Inner projections for two electrons on a 3-sphere, with screened Coulomb repulsion

Two electrons on the surface of a 3-sphere in ℝ⁴ have H = −½(∇₁² + ∇₂²) + V, with V = 2/(0.25r + r³) along the chord r, for unit radius. E is the second level of symmetry ¹S, whose states are functions of r alone.

Bounds are rounded outwards (lower ones down, upper ones up). Gaps come from the printed numbers.

Write the state as f(r) times the free state with orbital momenta 0 and 0. On f, H = K + V, and means ⟨…⟩ have the weight r²(4 − r²)^(1/2) on [0, 2]. Here Krᵏ = ¼k(k + 4) rᵏ − k(k + 1) rᵏ⁻², so Kr = −2/r + (5/4)r, Kr² = −6 + 3r² and Kr³ = −12r + (21/4)r³. Its levels are 0, 3, 8, 15, … ⟨Krᵏ⟩ = 0 and ⟨r⟩ = μ = (64/15)/π ≈ 1.358122 give ⟨r⁻¹⟩ = (5/8)μ, ⟨r²⟩ = 2, ⟨r³⟩ = (16/7)μ, ⟨r⁴⟩ = 5, ⟨r⁵⟩ = (128/21)μ, ⟨r⁶⟩ = 14, ⟨r⁷⟩ = (4096/231)μ, ⟨r⁸⟩ = 42 and ⟨r⁹⟩ = (163840/3003)μ.

Schwarz's inequality gives V ≥ |g⟩⟨g|/⟨g²/V⟩ for any g. Choosing g = (K − ε)f makes this weaker repulsion solvable: it lifts as many of K's levels above ε as the quadratic form G = ⟨fg⟩ + ⟨g²/V⟩ has negative directions. Try f = 1 − (1/2)r², with Kf = 3 − (3/2)r² and 1/V = (0.25r + r³)/2:
⟨f²⟩ = ⟨1 − r² + (1/4)r⁴⟩ = 1 − 2 + 5/4 = 1/4
⟨(0.25r + r³)f²⟩ = ⟨(1/4)r + (3/4)r³ − (15/16)r⁵ + (1/4)r⁷⟩ = (1/4)μ + (12/7)μ − (40/7)μ + (1024/231)μ = (631/924)μ.
So G ≈ 0.46373(ε − 3)² − 0.25000(ε − 3), negative from 3.000 to 3.539. Hence E ≥ 3.539.

At ε = 4.902, one of two levels must be lifted:
f = 1 + 23.6r + 0.107r² − 9.81r³
g = −47.2/r − 5.544 + 31.5328r − 0.203514r² − 3.41388r³
⟨fg⟩ ≈ ⟨−47.2/r − 1119.464 − 104.356r + 1206.4094r² + 49.543839r³ − 389.92611r⁴ + 1.6311872r⁵ + 33.490163r⁶⟩ ≈ −201.905
⟨g²/V⟩ ≈ ⟨278.48/r + 65.4192 + 745.67495r + 220.3738r² − 1308.1247r³ − 162.08469r⁴ + 632.51503r⁵ + 12.682878r⁶ − 106.17166r⁷ + 0.69477237r⁸ + 5.8272883r⁹⟩ ≈ 201.803.
G ≈ −0.102 < 0, so E ≥ 4.902. Bazley's projection on 2, 3, 4, 8 and 16 of K's eigenfunctions gives 3.947, 4.588, 4.799, 4.9027 and 4.90852.

Building f from the first n of 1, r, r², …, with Rayleigh–Ritz in the same, encloses E. Gaps are relative to V's shift of this level, about 1.91.
n | lower | upper | gap | time
3 | 4.64 | 5.00 | 19% | 50 ms
4 | 4.9027 | 4.9107 | 0.42% | 10 ms
6 | 4.909411 | 4.909471 | 0.0031% | 20 ms
8 | 4.909457 | 4.909469 | 0.00063% | 40 ms
12 | 4.909467842 | 4.909467856 | 7.3×10⁻⁷% | 70 ms
So 4.909467842 ≤ E ≤ 4.909467856.